Rydberg blockade on a king's graph with vacancies (37 atoms), at detuning Δ = 1

37 atoms sit on a square grid of spacing 1 (dots are empty):
  1  2  3  4  5  6  7
  8  9  . 10 11  . 12
 13 14 15 16 17 18 19
  .  . 20  . 21  . 22
 23 24 25 26 27 28  .
 29 30  . 31 32 33  .
 34 35  .  .  . 36 37
A radius of 1.6 blockades 85 pairs. No such pair may be doubly excited. In units of half the Rabi frequency, H = −Σ σˣᵢ − Δk on the allowed configurations, where k counts excited atoms and Δ = 1. Bound the lowest energy E₀.

Bounds, including those on Hψ/ψ, ⟨k⟩ and the cliques' levels, are rounded outwards (lower ones down, upper ones up). Widths come from the printed bounds.

Keeping the blockade only inside the cliques {1,2,8,9}, {3}, {4,5,10,11}, {6,7,12}, {13}, {14,15,20}, {16,17,21}, {18,19,22}, {23,24,29,30}, {25,26,31}, {27,28,32,33}, {34,35}, {36,37} enlarges the space, which can only lower the energy. Each clique is then a superatom whose drive grows as √size, with lowest level −(1 + √(1 + 4×4))/2 > −2.562, −(1 + √(1 + 4×3))/2 > −2.303, −(1 + √(1 + 4×2))/2 = −2 and −(1 + √(1 + 4×1))/2 > −1.619, so E₀ ≥ −4×2.562 − 5×2.303 − 2×2 − 2×1.619 = −29.001. Keeping it inside the larger parts {1…18} and {19…37}, with 1228 and 2094 states, certified diagonalization gives E₀ ≥ −12.416 − 13.291 = −25.707.

Off-diagonal elements are ≤ 0, so E₀ ≥ min Hψ/ψ for any ψ > 0 (Barta). The N(k) configurations with k excitations leave at most F(k) atoms free to be excited. Take ψ = 0.77ᵏ. Then Hψ/ψ (last column) is lowest for an excited set that leaves the most free:
k | N | F | −k/0.77 − k − 0.77F ≥
0 | 1 | 37 | −28.49
1 | 37 | 34 | −28.48
2 | 581 | 31 | −28.47
3 | 5083 | 28 | −28.46
4 | 27,376 | 25 | −28.45
5 | 94,854 | 23 | −29.21
6 | 215,225 | 20 | −29.2
7 | 320,406 | 17 | −29.19
8 | 309,607 | 15 | −29.94
9 | 189,464 | 12 | −29.93
10 | 70,232 | 9 | −29.92
11 | 14,592 | 6 | −29.91
12 | 1480 | 3 | −29.9
13 | 54 | 0 | −29.89
So this ψ gives E₀ ≥ −29.94. From above, ψ = 0.8ᵏ weights the rows by N×0.64ᵏ ≈ 1, 23.7, 238, 1332, 4593, 10,185, 14,790, 14,092, 8715, 3413, 810, 108, 6.99, 0.163. The unrounded weights give ⟨k⟩ ≥ 6.362, so E₀ ≤ −(1 + 2/0.8)⟨k⟩ ≤ −22.26.

Now let ψ be any function of k. Barta gives E₀ ≥ −29.7 if every ratio r(k) = ψ(k+1)/ψ(k) has F(k)r(k) ≤ 29.7 − k − k/r(k−1). Rounding each down:
  r(0) = 29.7/37 → 0.8027
  r(1) = (29.7 − 1 − 1/0.8027)/34 → 0.8074
  r(2) = (29.7 − 2 − 2/0.8074)/31 → 0.8136
  r(3) = (29.7 − 3 − 3/0.8136)/28 → 0.8218
  r(4) = (29.7 − 4 − 4/0.8218)/25 → 0.8333
  r(5) = (29.7 − 5 − 5/0.8333)/23 → 0.813
  r(6) = (29.7 − 6 − 6/0.813)/20 → 0.8159
  r(7) = (29.7 − 7 − 7/0.8159)/17 → 0.8306
  r(8) = (29.7 − 8 − 8/0.8306)/15 → 0.8045
  r(9) = (29.7 − 9 − 9/0.8045)/12 → 0.7927
  r(10) = (29.7 − 10 − 10/0.7927)/9 → 0.7872
  r(11) = (29.7 − 11 − 11/0.7872)/6 → 0.7877
  r(12) = (29.7 − 12 − 12/0.7877)/3 → 0.8219
and finally 29.7 − 13 − 13/0.8219 ≈ 0.88 ≥ 0. This is a tridiagonal eigenproblem with squared off-diagonals (k+1)F(k) = 37, 68, 93, 112, 125, 138, 140, 136, 135, 120, 99, 72, 39. Rayleigh's upper bound replaces F(k) by its mean (k+1)N(k+1)/N(k), giving 37, 62.8, 78.7, 86.2, 86.6, 81.7, 72.9, 61.8, 49.6, 37.1, 25.1, 14.6, 6.17.

Barta's and Rayleigh's bounds, each optimized separately, with parameters counted after symmetry and widths relative to the 9.34 that driving provably gains below −13:
  ψ(k), from the two tridiagonal eigenvalues (13 parameters): [−29.70, −22.34], 79%
The larger parts do better from below, and narrow that to [−25.707, −22.34], 36%.

Elsewhere ψ(k) gives [−7.97, −7.31] at Δ = −4, [−22.04, −16.97] at Δ = 0, [−38.93, −30.33] at Δ = 2 and [−261.94, −260.30] at Δ = 20. For large Δ the ends approach −13Δ − 39/Δ and −13Δ − 6.17/Δ.